Three proposed lower bounds for He₂³⁺ at R = 2.1

In atomic units and in the continuum, h = −∇²/2 − 2/r₁ − 2/r₂, with the centres fixed 2.1 apart. E is its lowest level.
Test these claims.
(a) exp(−2r₁ − 2r₂) has the local energy −4 − 4·cos θ, with θ the angle at the electron. Where r₁ = r₂ = 2.1, θ = 60°, and the electron is mostly closer, so E ≥ −4 − 2.
(b) The 1s orbital of the first centre is that atom's exact ground state, so perturbing it to first order gives E ≥ −2 − 2·(1 − 5.2·e^(−8.4))/2.1.
(c) By Teller's theorem the total energy, with the repulsion 4/2.1, is at least that of the separated parts, so E ≥ −2 − 4/2.1.

Final and intermediate bounds are rounded outwards (lower ones down, upper ones up) unless marked otherwise, with their coefficients and those of P rounded in the safe direction. The gap comes from the printed bounds.

1. A bound that holds. Put ξ = (r₁ + r₂)/2.1, η = (r₂ − r₁)/2.1, x = η² and ψ = (ξ + c)^σ·e^(−pξ)P(x), with σ = 8.4/(2p) − 1. Then hψ/ψ + 2p²/2.1² = (GP/P − f)/(2r₁r₂), where y = 1/(ξ + c),
f = σ[2pc + σ + 1 − 2(p(c² − 1) + cσ)y + (σ − 1)(c² − 1)y²] and GP = (1 − x)(p²P − 2P′ − 4xP″) + 4xP′.
By Barta's inequality, P > 0 and GP ≥ P·max f prove that h is at least −2p²/R², with R the distance between the centres. P comes from the power series, and a polynomial is nonnegative on [0, 1] if its coefficients' running sums are.
At p = 2.63, σ = 8.4/5.26 − 1 ≈ 0.59696, and c = 0.9 gives f ≤ 3.780 − 0.044y + 0.046y² ≤ 3.78 for 0 < y ≤ 1/1.9.
P = 1 + 1.56x + 0.61x² + 0.11x³ has GP − 3.78P = 0.0169 + 0.016664x + 0.023145x² + 0.74575x³ − 0.760859x⁴, with running sums 0.0169, 0.033564, 0.056709, 0.802459, 0.0416.
So E ≥ −2·2.63²/2.1² ≥ −3.137.

2. A trial state. Take e^(−2.4ξ)Y with Y = 1 + 1.5η² + 0.7η⁴. The volume element is (ξ² − η²)dξ dη. So for charges Z₁ and Z₂ and a decay rate w in ξ, ⟨h⟩ = 2⟨w²(ξ² − 1) + (1 − η²)Y′²/Y² − R(Z₁ + Z₂)ξ − R(Z₁ − Z₂)η⟩/(R²⟨ξ² − η²⟩), with separate averages over ξ and η. The weight e^(−4.8ξ) on ξ > 1 gives ⟨ξ⟩ = 29/24 and ⟨ξ²⟩ = 433/288. Also
Y² = 1 + 3η² + 3.65η⁴ + 2.1η⁶ + 0.49η⁸ and (1 − η²)Y′² = 9η² + 7.8η⁴ − 8.96η⁶ − 7.84η⁸.
The weight Y² has mean 694/225 on |η| < 1, and gives ⟨η²⟩ = 15009/26719 and ⟨(1 − η²)Y′²/Y²⟩ = 271/347. So
⟨h⟩ ≈ 2(2.4²·0.5035 + 0.78098 − 8.4·1.2083)/(2.1²(1.5035 − 0.56174)), and ⟨h⟩ ≤ −3.115.

3. The claims.
(a) comes to −6. That's true, as E ≥ −3.137, but the argument fails. Barta's bound needs the least local energy anywhere, however unlikely the place. On the axis beyond either centre θ = 0, which gives −8.
(b) comes to −2.952 (rounded down), and is false: the trial state lies at least 0.163 below it. E is concave in the second charge, so its tangent is an upper bound.
(c) comes to −3.904 (rounded up). That's true, as E ≥ −3.137, but the argument fails. Teller's theorem is about the Thomas–Fermi functional, not the Schrödinger equation.

Result: −3.137 ≤ E ≤ −3.115. The gap is 0.71% of the trial state's total binding, 3.115.